Certified bond orders and spin densities of a seven-site cluster with 17 bonds in the Hubbard model

The seven sites have one orbital each, and the 17 bonds are 1–2–…–7, 1–5, 1–6, 1–7, 2–6, 2–7, 3–5, 3–6, 3–7, 4–6, 4–7 and 5–7. The Hamiltonian is H = −t Σ hᵢⱼ + U Σ nᵢ↑nᵢ↓, where hᵢⱼ = Σσ (c†ᵢσ cⱼσ + h.c.) hops along a bond. Here t = 1 and U = 1, so energies are in units of t.

Consider the lowest state of this finite lattice model with seven electrons and total spin S = Sᶻ = 1/2, or the equal mixture if there are several. We bound its expectation values of 12 local operators X, such as h₃₄, Sᶻ₆, n₆↑n₆↓ and S₃·S₄. A bond's order is ⟨hᵢⱼ⟩/2.

Bounds are rounded outwards (lower ones down, upper ones up). Ratios and percentages come from the printed numbers.

The one-electron levels are −4.965, −0.718, 0, 1 (twice), 1.683 and 2, so seven free electrons leave an open shell, with one in the two orbitals at 1. A Lanczos vector of spin 1/2 over 1225 determinants shows that the lowest doublet has ⟨H⟩ ≤ −8.7928, against −8.7084 for the best determinant found, a correlation energy of 0.0844. So that doublet's ⟨X⟩ lies between the least and greatest values over all moments that obey its ceiling on ⟨H⟩, make ⟨A†B⟩ a positive semidefinite matrix, and have ⟨A†Z⟩ = 0 for Z = Σnᵢ − 7 and the total Sᶻ − 1/2 and S⁺. They are also invariant under the four permutations of the sites that preserve H. A and B run over 1, cᵢσ, nᵢ, nᵢ↑nᵢ↓, cᵢ↑cᵢ↓ and the spins Sᵢ and the families below, together with adjoints, spin-rotated images and i ↔ j.

level | added | moments | ⟨H⟩ ≥ | room under the ceiling | room/correlation energy | seconds for all X
1 | nᵢ↓cᵢ↑ on the 7 sites | 187 | −8.9408 | 0.1480 | 175% | 1.9
2 | Sᶻᵢcⱼ↑ + S⁻ᵢcⱼ↓ on the 17 bonds | 688 | −8.8291 | 0.0363 | 43% | 18
3 | Sᶻᵢcₖ↑ + S⁻ᵢcₖ↓ on the 4 pairs i, k two bonds apart; c†ⱼ↓cᵢ↑cᵢ↓ on the 17 bonds; c†ᵢσ cⱼσ′ and cᵢσ cⱼσ′ on the 17 bonds | 1897 | −8.7973 | 0.0045 | 5.3% | 170
4 | stationarity conditions, ⟨[H, A†B]⟩ = 0, true of any eigenstate, for A and B of the form cᵢ↑ or nᵢ↓cᵢ↑ | 1917 | −8.7971 | 0.0043 | 5.1% | 160

Each end of each interval on ⟨X⟩ has its own verified certificate.

X | level 1 | level 2 | level 3 | level 4 | symmetry-averaged trial state
h₁₂ | [0.10, 1.06] | [0.31, 0.77] | [0.4548, 0.6133] | [0.5203, 0.5499] | 0.5333
h₁₅ | [0.56, 1.18] | [0.81, 1.07] | [0.9055, 0.9928] | [0.9401, 0.9574] | 0.9503
h₁₆ | [0.46, 0.86] | [0.587, 0.781] | [0.6577, 0.7256] | [0.6869, 0.6974] | 0.6931
h₃₄ | [0.51, 1.23] | [0.87, 1.16] | [1.0343, 1.1092] | [1.0545, 1.0831] | 1.0761
h₃₅ | [−0.58, 0.62] | [−0.41, 0.08] | [−0.2893, −0.1319] | [−0.2209, −0.1912] | −0.2134
h₃₄ − h₃₅ | [0.04, 1.61] | [0.87, 1.47] | [1.2068, 1.3585] | [1.2480, 1.2977] | 1.2895
Sᶻ₁ | [−0.13, 0.15] | [−0.061, 0.057] | [−0.0198, 0.0080] | [−0.0096, −0.0026] | −0.0064
Sᶻ₆ | [0.00, 0.31] | [0.180, 0.279] | [0.2509, 0.2642] | [0.2519, 0.2600] | 0.2591
n₁↑n₁↓ | [0.15, 0.45] | [0.246, 0.389] | [0.3038, 0.3525] | [0.3223, 0.3341] | 0.3304
n₆↑n₆↓ | [0.031, 0.190] | [0.090, 0.157] | [0.1147, 0.1371] | [0.1235, 0.1285] | 0.1266
S₃·S₄ | [−0.59, 0.59] | [−0.186, −0.060] | [−0.1424, −0.1122] | [−0.1353, −0.1184] | −0.1260
S₆·S₇ | [−0.57, 0.57] | [0.008, 0.122] | [0.0905, 0.1062] | [0.0918, 0.1014] | 0.0999

Level 1 proves that ⟨h₃₄⟩ > ⟨h₃₅⟩. Level 4 proves that the spin density on site 1 is negative. Subtracting level 4's intervals of h₃₄ and h₃₅ would give [1.2457, 1.3040], 1.17 times as wide as bounding the difference itself. Stationarity narrows the intervals by 39% for S₆·S₇ up to 85% for h₁₆.

A worse trial state raises the ceiling. At level 3 the interval for h₃₅ then grows like this:

ceiling raised by | room | interval | width/√room
0 | 0.0045 | [−0.2893, −0.1319] | 2.3
0.004 | 0.0085 | [−0.3189, −0.1017] | 2.4
0.01 | 0.0145 | [−0.3519, −0.0675] | 2.4
0.07 | 0.0745 | [−0.5278, 0.1335] | 2.4

From the first row to the third, the width goes as the room to the power 0.51, near the ½ expected if the least energy at fixed ⟨X⟩ is quadratic in ⟨X⟩.